Temple and Schur bounds for Ni₄ as a centred triangle

All 4 sites are Ni²⁺ (s = 1). H = Σ J Sᵢ·Sⱼ over 6 bonds (model values, cm⁻¹):
J = 22 on 1–2
J = 20 on 1–3, 1–4
J = −8 on 2–3, 3–4
J = −6 on 2–4
Bound E(S), the lowest energy of total spin S, and find the ground state's spin.

Bounds are rounded outwards (lower ones down, upper ones up), and the squared elements w and the terms of Schur's sum are rounded up. Errors and differences come from the printed numbers.

With S(…) summing spins, H is H₀ = −6 S₂·S₄ − 8 S(2,4)·S₃ + 20 S₁·S(2,3,4) plus V = 2 S₁·S₂. If S(2,4) and S(2,3,4) have spins a and b, H₀ has Kambe's levels ε = a(a+1) − 14 b(b+1) + 10 S(S+1). Also 2 S₁·S₂ ≥ −2×1×(1 + 1) = −4.

By Weyl, a sector's nth level is at least its nth ε − 4; ρ is this bound for n = 2. Its first Kambe state has ⟨H⟩ = η ≥ E, where each bond of V adds J × projection factors × the dot product of the groups it joins. V's squared elements w to other states follow from 6j symbols, and only nonzero ones are listed. Temple gives E ≥ η − Σw/(ρ − η) if η < ρ. The Schur complement gives E ≥ L if L < ρ and Σ w/(ε − 4 − L) ≤ η − L.

S = 2, 6 multiplets: (a, b) = (2, 3) at ε = −102, (1, 2) at −22, (2, 2) at −18, (0, 1) at 32, …
  η = −102 + 2×(1/3)×(−4) = −314/3, between −104.666667 and −104.666666, and ρ = −26.
  To (1, 2) at −22: w = 2²×7/15 < 1.8667
  To (2, 2) at −18: w = 2²×7/45 < 0.62223
  Temple: E ≥ −104.666667 − 2.48893/78.666666 ≥ −104.6984.
  Schur: L = −104.698 works, as 1.8667/78.698 + 0.62223/82.698 ≤ 0.02372 + 0.007525 = 0.031245 ≤ 0.031333.

S = 1, 6 multiplets: (a, b) = (1, 2) at ε = −62, (2, 2) at −58, (0, 1) at −8, (1, 1) at −6, …
  η = −62 + 2×(1/4)×(−3) = −63.5, and ρ = −62.
  To (2, 2) at −58: w = 2²×3/16 = 0.75
  To (0, 1) at −8: w = 2²×5/9 < 2.2223
  To (1, 1) at −6: w = 2²×5/48 < 0.41667
  To (2, 1) at −2: w = 2²×1/144 < 0.027778
  Temple: E ≥ −63.5 − 3.416748/1.5 ≥ −65.7779.
  Schur: L = −63.938 works, as 0.75/1.938 + 2.2223/51.938 + 0.41667/53.938 + 0.027778/57.938 ≤ 0.386997 + 0.042788 + 0.007725 + 0.00048 = 0.43799 ≤ 0.438.

Diagonalization certifies −104.696550 ≤ E(2) ≤ −104.696549. Errors from that upper end, relative to η − E ≈ −104.666666 + 104.696549 = 0.029883, with Schur and Ritz keeping the lowest Kambe states exactly:
  Weyl: ≥ −106 (4362%)
  Temple: ≥ −104.6984 (6.2%)
  1 state: ≥ −104.698 (4.9%), ≤ −104.666666 (100%)
  2 states: ≥ −104.69682 (0.91%), ≤ −104.6893 (24%)
  3 states: ≥ −104.696550 (<0.01%), ≤ −104.696535 (0.047%)
With the true second level, about −22.587, in place of ρ, Temple's formula would give −104.666666 − 2.48893/82.079666 ≈ −104.69699, an error of 1.5%.

For other spins Weyl gives E(3) ≥ −46 from (2, 3), E(0) ≥ −32 from (0, 1), E(4) ≥ 34 from (2, 3). So S = 2 is lowest, by between −63.938 + 104.696549 = 40.758549 and −63.5 + 104.69655 = 41.19655 cm⁻¹.